Bounds on the angular correlation of Ar¹⁶⁺ in its 2¹P state

Ar¹⁶⁺ has H = −½∇₁² − ½∇₂² − 18/r₁ − 18/r₂ + 1/r₁₂, in atomic units, in the continuum, with a fixed nucleus. ψ is its lowest ¹P state of odd parity, 2¹P. Enclose ⟨cos θ₁₂⟩ and ⟨r₁·r₂⟩, where θ₁₂ is the angle between the two position vectors, using Hylleraas trial functions φ: exponentials times polynomials in r₁, r₂ and r₁₂, integrated in interval arithmetic. Bounds are rounded outwards. Widths are taken from the printed bounds; other table entries, intermediate steps and diagnostics use unrounded values.

Temple's L is rounded down. The table's values of τ and the margins after “within” are rounded up.

Dropping the repulsion lowers every level, so the second ¹P level of Ar¹⁶⁺ is above the bare 1s3p energy, β = −162(1 + 1/9) = −180. The 286-term function has the energy U = −197.97792076 and variance 0.000379, so Temple gives L = U − 0.000379/17.98 ≈ −197.9779419.

φ = z₂ exp(−18r₁ − 8.5r₂) + (1 ↔ 2) has E ≈ −197.967935, so by Eckart its angle to the 2¹P state has tan θ ≤ τ = √((E − L)/(β − E)) = √(0.010007/17.968) ≈ 0.02360. Expanding ⟨ψ|A|φ⟩ about either state shows that their means differ by at most τ(Δ + Δ_ψ), with Δ and Δ_ψ the standard deviations of A in φ and ψ. The gap limits Δ_ψ: Aψ holds the excitation energy ½⟨|∇A|²⟩, so Δ_ψ² ≤ ⟨|∇A|²⟩/(2(β − U)).

For A = cos θ₁₂, φ's direct term is 0 and its exchange term 0.06810, so the mean is a ≈ 0.06810, with Δ = 0.5733. As |A| ≤ 1, Δ_ψ ≤ 1, and ⟨A⟩ is within 0.02360×(0.5733 + 1) ≈ 0.0372 of a.

For A = r₁·r₂, φ's direct term is 0 and its exchange term 0.001552, so the mean is a ≈ 0.001552, with Δ = 0.01783. Here |∇A|² = r₁² + r₂², whose mean the largest function bounds in the same way by 0.1142. So Δ_ψ² ≤ 0.1142/35.96, and ⟨A⟩ is within 0.02360×(0.01783 + 0.05635) ≈ 0.00176 of a.

Each row takes the same L, and all terms up to a total degree, with the exponents (18, 8.5) from degree 1 and (20, 11) from degree 6. The coefficients minimize E, but at degree 1 they are then rounded to two digits:
degree | terms | seconds | E − L | τ | ⟨cos θ₁₂⟩ in φ | in ψ | ⟨r₁·r₂⟩ in φ | in ψ
0 | 1 | 0.68 (mostly shared set-up) | 0.0100 | 0.0236 | 0.06810 | [0.030, 0.106] | 0.001552 | [−0.00020, 0.00331]
1 | 4 | 0.13 | 0.00441 | 0.0157 | 0.06272 | [0.0380, 0.0874] | 0.001383 | [0.00021, 0.00255]
2 | 10 | 0.22 | 0.00119 | 0.00814 | 0.06353 | [0.0507, 0.0764] | 0.001429 | [0.00082, 0.00204]
3 | 20 | 0.28 | 0.000316 | 0.00420 | 0.06373 | [0.0571, 0.0704] | 0.001433 | [0.00112, 0.00175]
4 | 35 | 0.51 | 0.000101 | 0.00238 | 0.063765 | [0.0600, 0.0676] | 0.0014322 | [0.00125, 0.00161]
6 | 84 | 2.9 | 2.21×10⁻⁵ | 0.00111 | 0.063775 | [0.0620, 0.0656] | 0.0014322 | [0.00134, 0.00152]
8 | 165 | 8.0 | 2.12×10⁻⁵ | 0.00109 | 0.063776 | [0.0620, 0.0655] | 0.0014322 | [0.00135, 0.00152]
10 | 286 | 22 | 2.11×10⁻⁵ | 0.00109 | 0.063776 | [0.0620, 0.0655] | 0.0014322 | [0.00135, 0.00152]

The last intervals are 5.5% and 12% of their middles wide. From degree 6 on, most of E − L is Temple's own gap U − L, so that only a better L would help much. The largest function's spreads are 0.573 and 0.0179, against the bounds on Δ_ψ of 1.00 and 0.0564. ⟨cos θ₁₂⟩ is positive, as degree 0 is the first to prove. ⟨r₁·r₂⟩ is positive, as degree 1 is the first to prove. So the electrons favour the same side of the nucleus, as the one-term function's exchange term already has it.